The second G level of three bosons on a centre of charge 18, by projecting the repulsion

Three identical spinless bosons of unit mass and charge −1 move around a fixed charge Z = 18. In the continuum and in atomic units, H = Σᵢ(pᵢ²/2 − 18/rᵢ) + Σᵢ<ⱼ 1/rᵢⱼ. The sector G has L = 4 and even parity, with multiplets at E₁ ≤ E₂ ≤ …. Enclose E₂.

Bounds and ranges are rounded outwards (lower ends down, upper ends up), with levels without repulsion and the blocks' levels rounded down. The shares kept and each step's gap come from the printed numbers.

Without repulsion the orbitals lie at −162/n², and G begins with 1s²5g at −330.48; 1s²6g at −328.5; 1s²7g at −327.307. So E₂ ≥ −328.5. As Z → ∞ the second level becomes 1s²6g. The hydrogenic Slater integrals of 1s²6g, in units of Z, are F⁰ = 5/8 for 1s²; F⁰ = 0.02778, G⁴ = 1.071×10⁻⁷ for 1s6g.

For a projector P on pair functions, Cauchy–Schwarz gives 1/r₁₂ ≥ P(P r₁₂ P)⁻¹P (Bazley). With a single function this replaces ⟨1/r₁₂⟩ by 1/⟨r₁₂⟩. At Z = 18 the three pairs of 1s²6g G are:
pair | number | ⟨1/r₁₂⟩ | ⟨r₁₂⟩ | share kept
1s² S | 1 | F⁰ = 11.25 | 0.1215 | 73%
1s6g G | 2 | F⁰ + G⁴/9 = 0.5000 | 2.446 | 82%
Summed over pairs, that keeps 9.05 of a repulsion of 12.3.

Let P cover all pairs from 1s, 5g–6g, so that a boson outside this set feels no repulsion. Lower all omitted orbitals of each l to the first of them, written for instance ≥7g (Fox). This comparison Hamiltonian splits into blocks. The inner block, with all three in the set, has 19 states, starting at −320.917 and −319.378. The others have infinitely degenerate levels. Here are the lowest few, one for each symmetry of the core, which is named by its largest component:
1s² S + ≥7g: −315.772 − 162/49 ≥ −319.079
1s + ≥2p, ≥4f: −162.000 − 162/4 − 162/16 ≥ −212.625
No such block undercuts −319.378, so E₂ ≥ −319.378.

Next we add hydrogenic shells or compact orbitals r^(l+j) exp(−36r), j = 0, 1, …, whose one-boson levels are also replaced by lower bounds. Compact (1,1) means one s and one p in all. At each step E₂ lies above the lesser of the two block columns, and below full CI in the same orbitals, all verified in interval arithmetic. Gaps are relative to 12.045, the best CI energy's rise above −328.5, and times leave out the integrals and the other moves.
step | added | states | inner block's second level | lowest other block | CI | gap | seconds | other moves tried, and their gaps
1 | 1s, 5g–6g | 19 | −319.378 | S + ≥7g at −319.079 | −316.181 | 27% | 0.03 | –
2 | compact (1,1) | 30 | −317.330 | S + ≥7g at −317.031 | −316.248 | 9.0% | 0.01 | 7g: 25%
3 | compact (2,2,1) | 79 | −316.903 | S + ≥7g at −316.604 | −316.314 | 4.9% | 0.02 | 7g: 7.9%
4 | compact (3,3,2,1) | 232 | −316.782 | S + ≥7g at −316.483 | −316.333 | 3.7% | 0.06 | 7g: 3.8%
5 | 7g | 358 | −316.761 | S + ≥8g at −315.708 | −316.438 | 2.7% | 0.1 | compact (5,4,3,2): 3.2%
6 | compact (5,4,3,2) | 792 | −316.702 | S + ≥8g at −315.649 | −316.443 | 2.2% | 0.08 | 8g: 2.5%
7 | compact (7,6,5,4,3) | 4085 | −316.637 | S + ≥8g at −315.584 | −316.443 | 1.6% | 0.5 | 8g: 2.0%
8 | 8g | 4831 | −316.630 | S + ≥9g at −315.052 | −316.452 | 1.5% | 0.3 | –
9 | 9g | 5674 | −316.626 | S + ≥10g at −314.672 | −316.455 | 1.4% | 1.6 | –
Thus −316.626 ≤ E₂ ≤ −316.455, from step 9.

These diagnostics are uncertified, and use unrounded values. The last CI state's repulsion of 11.8 comes mainly from the pair symmetries below. The fourth column is the share that the projection misses in each step's own CI state. The last is how far the second inner level, whichever state that then is, falls if this symmetry's repulsion is dropped.
symmetry | pairs | repulsion | missed at steps 1–9 | fall
S | 1.00 | 10.9 | 27%, 6.6%, 3.4%, 2.4%, 2.4%, 1.9%, 1.3%, 1.3%, 1.3% | 10.9
G | 2.00 | 0.894 | 15%, 15%, 15%, 15%, 4.5%, 4.5%, 4.4%, 3.0%, 2.4% | 0.926
In all 0.17 is missed, 87% of it in S pairs, against a last gap of 0.171. Traces aside, the CI state (in brackets, the inner block's) has 2.000 (2.000) s and 1.000 (1.000) g bosons, and in unscreened orbitals it includes 88.4% (91.0%) 1s²6g, 8.2% (6.1%) 1s²7g and 2.7% (2.5%) 1s²5g.

The G continuum starts at the lowest S level of two bosons, which a separate calculation puts in [−312.91, −312.90]. So E₂ is bound by 3.54 to 3.73. Step 9's other eigenvalues put E₁ in [−318.185, −318.023]. With the inner block's next level in place of its second, the lower bound on E₃ first clears −316.455 at step 5, with −315.826, and reaches −315.685 at step 9, which proves E₃ − E₂ ≥ 0.770.

Beyond first order, Δ = E₂ + (73/72)Z² − 0.68056Z lies in [−0.377, −0.205]. Projection and CI at other charges give:
Z = 6 (1s, 5g–9g + 25 compact): E₂ in [−32.669, −32.627], Δ in [−0.253, −0.210]
Z = 10 (1s, 5g–8g + 25 compact): E₂ in [−94.874, −94.792], Δ in [−0.291, −0.208]